Lower bounds from smaller clusters, for a biexciton with hole masses 3 and 2 and electron masses 3 and 1

Four point charges move in continuous three-dimensional space, with H = Σ pᵢ²/2mᵢ + Σᵢ<ⱼ qᵢqⱼ/rᵢⱼ and ħ = 1. Particles 1 to 4 have charges +1, −1, +1, −1 and masses 3, 3, 2, 1. E is the bottom of the spectrum, at zero total momentum. Labels such as 12 name groups of particles. Bound E by splitting H.

Bounds are rounded outwards (lower ones down, upper ones up). Gaps, and percentages of them, come from the printed numbers.

If H is split into pieces, E is at least the sum of their ground energies. An attraction −g/r with kinetic energy νk²/2, where the momentum k is conjugate to the separation, has the ground energy −g²/(2ν). An isolated pair has ν = 1/mᵢ + 1/mⱼ:
attracting pairs | g | ν | energy alone
12 | 1 | 2/3 | −0.75
14 | 1 | 4/3 | −0.375
23 | 1 | 5/6 | −0.6
34 | 1 | 1.5 | −1/3

Drop the repulsions (13, 24) and divide each particle's kinetic energy equally among its attractions. Rounded down, the pairs get ν₁₂ = 1/3; ν₁₄ = 2/3; ν₂₃ = 5/12; ν₃₄ = 0.75, so E ≥ −½[1/(1/3) + 1/(2/3) + 1/(5/12) + 1/0.75] ≥ −4.1167. Better, particle 1 gives 0.93 to 12 and 0.07 to 14; 2 gives 0.69 to 12 and 0.31 to 23; 3 gives 0.88 to 23 and 0.12 to 34; 4 gives 0.52 to 14 and 0.48 to 34. Then ν₁₂ = ν₃₄ = 0.54; ν₁₄ = ν₂₃ = 0.5433, and E ≥ −½[2 × 1/0.54 + 2 × 1/0.5433] ≥ −3.6925.

At zero total momentum p₁ can be eliminated, and any combination Σcₙpₙ with cⱼ − cᵢ = 1 (and c₁ = 0) is conjugate to the separation of i and j. A semidefinite program picks
k₁₂ = p₂ + 0.649p₃ + 0.432p₄, ν₁₂ = 0.579
k₁₄ = 0.198p₂ + 0.326p₃ + p₄, ν₁₄ = 0.856
k₂₃ = −0.262p₂ + 0.738p₃ + 0.21p₄, ν₂₃ = 0.669
k₃₄ = −0.091p₂ − 0.385p₃ + 0.615p₄, ν₃₄ = 0.896
To three decimals, Σνk² is 0.666p₂² + 0.832p₃² + 1.332p₄² + 0.666p₂·p₃ + 0.665p₂·p₄ + 0.666p₃·p₄, and twice the kinetic energy is 0.667p₂² + 0.833p₃² + 1.333p₄² + 0.667p₂·p₃ + 0.667p₂·p₄ + 0.667p₃·p₄. Unrounded, the latter minus the former is positive semidefinite. So E ≥ −½[1/0.579 + 1/0.856 + 1/0.669 + 1/0.896] ≥ −2.7531.

A triple can also keep part of a repulsion. Each takes a positive part of the kinetic form, which fixes its three ν (rounded here, with their shares of the isolated values; the rest of each is spent in triples that lack that pair). Its energy is at least inf (hφ)/φ for its Hamiltonian h and any φ > 0 (Barta). Here log φ is a polynomial of 255 terms in compactified distances, and Bernstein expansions verify the infimum. With optimized shares:
124: potential −0.42/r₁₂ − 0.62/r₁₄ + 0.57/r₂₄, with ν₁₂ = 0.2892 (43%), ν₁₄ = 0.5880 (44%), ν₂₄ = 0.1478 (11%). Its pair 14 alone would have −0.3269, and the triple is above −0.32991.
123: potential −0.58/r₁₂ − 0.67/r₂₃ + 0.7/r₁₃, with ν₁₂ = 0.3733 (56%), ν₂₃ = 0.4915 (59%), ν₁₃ = 0.1348 (16%). Its pair 23 alone would have −0.4567, and the triple is above −0.46071.
234: potential −0.33/r₂₃ − 0.54/r₃₄ + 0.43/r₂₄, with ν₂₃ = 0.3209 (39%), ν₃₄ = 0.6735 (45%), ν₂₄ = 0.1078 (8.1%). Its pair 34 alone would have −0.2165, and the triple is above −0.21794.
134: potential −0.38/r₁₄ − 0.46/r₃₄ + 0.3/r₁₃, with ν₁₄ = 0.6318 (47%), ν₃₄ = 0.7143 (48%), ν₁₃ = 0.0202 (2.4%). Its pair 34 alone would have −0.1481, and the triple is above −0.19310.
So E ≥ −0.32991 − 0.46071 − 0.21794 − 0.19310 ≥ −1.2017.

Alternatively, keep all six forces. At each distance R of its nuclei, a hydrogen molecule's electrons lie above the clamped curve W(R), which includes 1/R and is bounded below separately. Let −ε(s) be the resulting lower bound on the nuclear motion sk²/2 + W, so that ε(0) = 1.1746. Let 2 and 4 play the molecule's electrons, with an inverse mass of at least a = 0.3333, and keep only the relative motion of 1 and 3, whose inverse masses, rounded down, add up to ν = 0.8333. Scaling gives s = ν/a ≥ 2.5, and E ≥ −ε/a = −1.0118/0.3333 ≥ −3.0358. Better, give a share θ of the whole potential to this molecule, with a = 0.3333, and the rest to a second, of opposite charges, in which 1 and 3 play the electrons, with inverse mass b = 0.3333. What is left lets the nuclei vibrate with s = (0.8333 − 2b)/a ≥ 0.5 and (1.3333 − 2a)/b ≥ 2. So E ≥ −1.0194θ²/a − 1.0118(1 − θ)²/b, whose maximum, near θ = 0.498, is at least −1.5236. The value ε = 1.0118 isn't set by the well, but is all that is proved about W beyond R = 170.

From above, 200 correlated Gaussians give E ≤ −1.0863, in ball arithmetic. Relative to that energy:
pieces | E ≥ | gap | seconds
pairs, equal shares | −4.1167 | 279% | –
pairs, tuned shares | −3.6925 | 240% | –
pairs, mixed momenta | −2.7531 | 153% | 0.04
triples | −1.2017 | 11% | 110
one hydrogen molecule | −3.0358 | 179% | –
two hydrogen molecules | −1.5236 | 40% | –
Thus −1.2017 ≤ E ≤ −1.0863, from the row for triples. Triples close 93% of the gap that pairs leave.

The rest is uncertified. The triples' own trial energies add up to −1.1927, so up to about 7.8% of their gap comes from bounding them, and the rest from the splitting. With the repulsions dropped, the best triples would give about −2.68. In the Gaussian state the repulsion is 0.312 (13) and 0.289 (24), or 36% of the pairs' gap of 1.6668. Each triple's mean in that state exceeds its bound. The last column is the loss, relative to |E|, of the best splitting without that triple and its copies.
triple | mean | excess, over all copies | loss without it
124 | −0.29746 | 0.03245 | 20%
123 | −0.43899 | 0.02172 | 35%
234 | −0.18865 | 0.02929 | 14%
134 | −0.16121 | 0.03189 | 12%

The relaxations' optimal ⟨1/r⟩, beside the Gaussian state's:
pairs | coupling | pairs' optimum | triples' optimum | Gaussians
12 | −1 | 1.73 | 1.2 | 1.40
13 | +1 | dropped | 0.40 | 0.312
14 | −1 | 1.17 | 0.59 | 0.326
23 | −1 | 1.49 | 0.78 | 0.403
24 | +1 | dropped | 0.36 | 0.289
34 | −1 | 1.12 | 0.61 | 0.643